Barta bounds for the 2pσ level of NHe⁸⁺ at R = 1.2

An electron in ℝ³ has H = −½Δ − 7/r_A − 2/r_B in atomic units, with A and B fixed 1.2 apart. With ξ = (r_A+r_B)/1.2 and η = (r_B−r_A)/1.2, 2pσ is f(ξ)g(η), where f has no node and g has one node. We enclose its energy E without any integral.

Bounds are rounded outwards (lower ones down, upper ones up). Gaps come from the printed bounds.

For E = −(25/18)p², 2r_Ar_B(H−E) acts on fg as the sum of
X = −(ξ²−1)∂² − 2ξ∂ + p²(ξ²−1) − 10.8ξ and Y = −(1−η²)∂² + 2η∂ + p²(1−η²) − 6η.
X's lowest eigenvalue α and Y's second β grow with p and cancel at 2pσ, so α + β ≥ 0 at some p proves E ≥ −(25/18)p². Barta's inequality, applied between the nodes, keeps them within the ranges of Xf/f and Yg/g for trial functions with the right numbers of nodes. These ratios have poles unless Xf and Yg vanish at the nodes.

From below, take p = 2.535, t = (ξ−1)/(ξ+1) in [0,1), and f = (ξ+1)^(1.14) e^(−2.535ξ)h(t). Then Xf/f has the term (5.07×2.14 − 10.8)ξ ≥ 0.0498, and the rest is −6.9198 − 1.2996t − [t(1−t)²h″ + (1 − 9.86t − 1.28t²)h′]/h. Put h = exp(∫v dt) with v = 0.13. That makes the rest
−7.0498 − 0.0347t + 0.2002t² − 0.0169t³,
whose turning and end values are −7.0498 at t = 0, −7.0513 at 0.09 and −6.9012 at 1. Adding the ξ term's 0.0498, α ≥ −7.002.
Put g = (η−0.78)exp(∫v dη) with v = ℓ + (η−0.78)(0.64 − 0.48η), where ℓ ≈ 1.9918 has the least degree that makes Yg vanish at 0.78. Then Yg/g = 6.4262 − 6η − 6.4262η² − (1−η²)(3.2423 + 2.0682η − 0.4039η² − 0.9738η³ + 0.2304η⁴) + 2η(1.4926 + 1.0144η − 0.48η²) − (−3.8273 − 4.9437η − 1.28η² + 0.96η³), the last bracket coming from differentiating the factor (η−0.78). That is
7.0111 − 0.1393η + 0.5288η² + 1.1221η³ − 0.6343η⁴ − 0.9738η⁵ + 0.2304η⁶,
whose turning and end values are 7.1271 at η = −1, 7.0062 at −0.81, 7.0743 at −0.40, 7.0035 at 0.10, 7.2941 at 0.80 and 7.1450 at 1. So β ≥ 7.003, α + β ≥ 0.001, and E ≥ −(25/18)(2.535)² ≥ −8.926. Here and below, coefficients are shown rounded, but each step and value uses the exact ones.

From above, take p = 2.5, and f = (ξ+1)^(1.16) e^(−2.5ξ)h(t). Then Xf/f has the term (5×2.16 − 10.8)ξ = 0, and the rest is −6.96 − 1.3456t − [t(1−t)²h″ + (1 − 9.68t − 1.32t²)h′]/h. Put h = exp(∫v dt) with v = 0.12. That makes the rest
−7.08 − 0.1984t + 0.1872t² − 0.0144t³,
whose turning and end values are −7.0800 at t = 0, −7.1349 at 0.57 and −7.1056 at 1. So α ≤ −7.080.
Put g = (η−0.77)exp(∫v dη) with v = ℓ + (η−0.77)(0.6 − 0.45η), where ℓ ≈ 1.8914 has the least degree that makes Yg vanish at 0.77. Then Yg/g = 6.25 − 6η − 6.25η² − (1−η²)(2.9898 + 1.8059η − 0.3906η² − 0.8519η³ + 0.2025η⁴) + 2η(1.4294 + 0.9465η − 0.45η²) − (−3.7128 − 4.6829η − 1.2η² + 0.9η³)
= 6.9730 − 0.2642η + 0.2234η² + 0.8578η³ − 0.5931η⁴ − 0.8519η⁵ + 0.2025η⁶,
whose turning and end values are 7.0641 at η = −1, 6.9760 at −0.83, 7.0539 at −0.40, 6.9303 at 0.29, 6.9470 at 0.58 and 6.5475 at 1. So β ≤ 7.065, α + β ≤ −0.015, and E ≤ −(25/18)(2.5)² ≤ −8.68.

At p = 2.535, α's floor −7.002 becomes −8.17 without the coefficient 0.13. At p = 2.535, β's floor 7.003 becomes 4.61 with the node 0.78 at 0.73, 5.85 with the node 0.78 at 0.83, 4.84 without the coefficient 0.64 and 5.41 without the coefficient −0.48. Without (ξ+1)^(1.14), Xf/f would fall like −5.73ξ and give no bound.

Tuning p, the nodes and the polynomials in the two exponents, of the listed degrees in t and η, gives these bounds on E. It starts from a fit to the finite-difference results below. The slack is how far the floors lie under α and β at the true p.
degrees | lower | upper | gap/(−E) | slack under α, β | time
0, 1 | −18.7 | −7.8 | 123% | 1, 3 | 40 ms
0, 2 | −10.7 | −8.3 | 27% | 1, 0.7 | 90 ms
1, 3 | −8.89 | −8.75 | 1.6% | 0.001, 0.05 | 90 ms
1, 4 | −8.88 | −8.77 | 1.2% | 0.001, 0.04 | 0.1 s
2, 5 | −8.855 | −8.821 | 0.38% | 0.0001, 0.02 | 0.1 s
3, 7 | −8.8392 | −8.8357 | 0.040% | <10⁻⁶, 0.002 | 0.1 s
4, 9 | −8.83729 | −8.83716 | 0.0015% | <10⁻⁶, 5×10⁻⁵ | 0.1 s

Finite differences, uncertified, give E ≈ −8.83723 and α = −β ≈ −7.027, with g vanishing at η ≈ 0.777.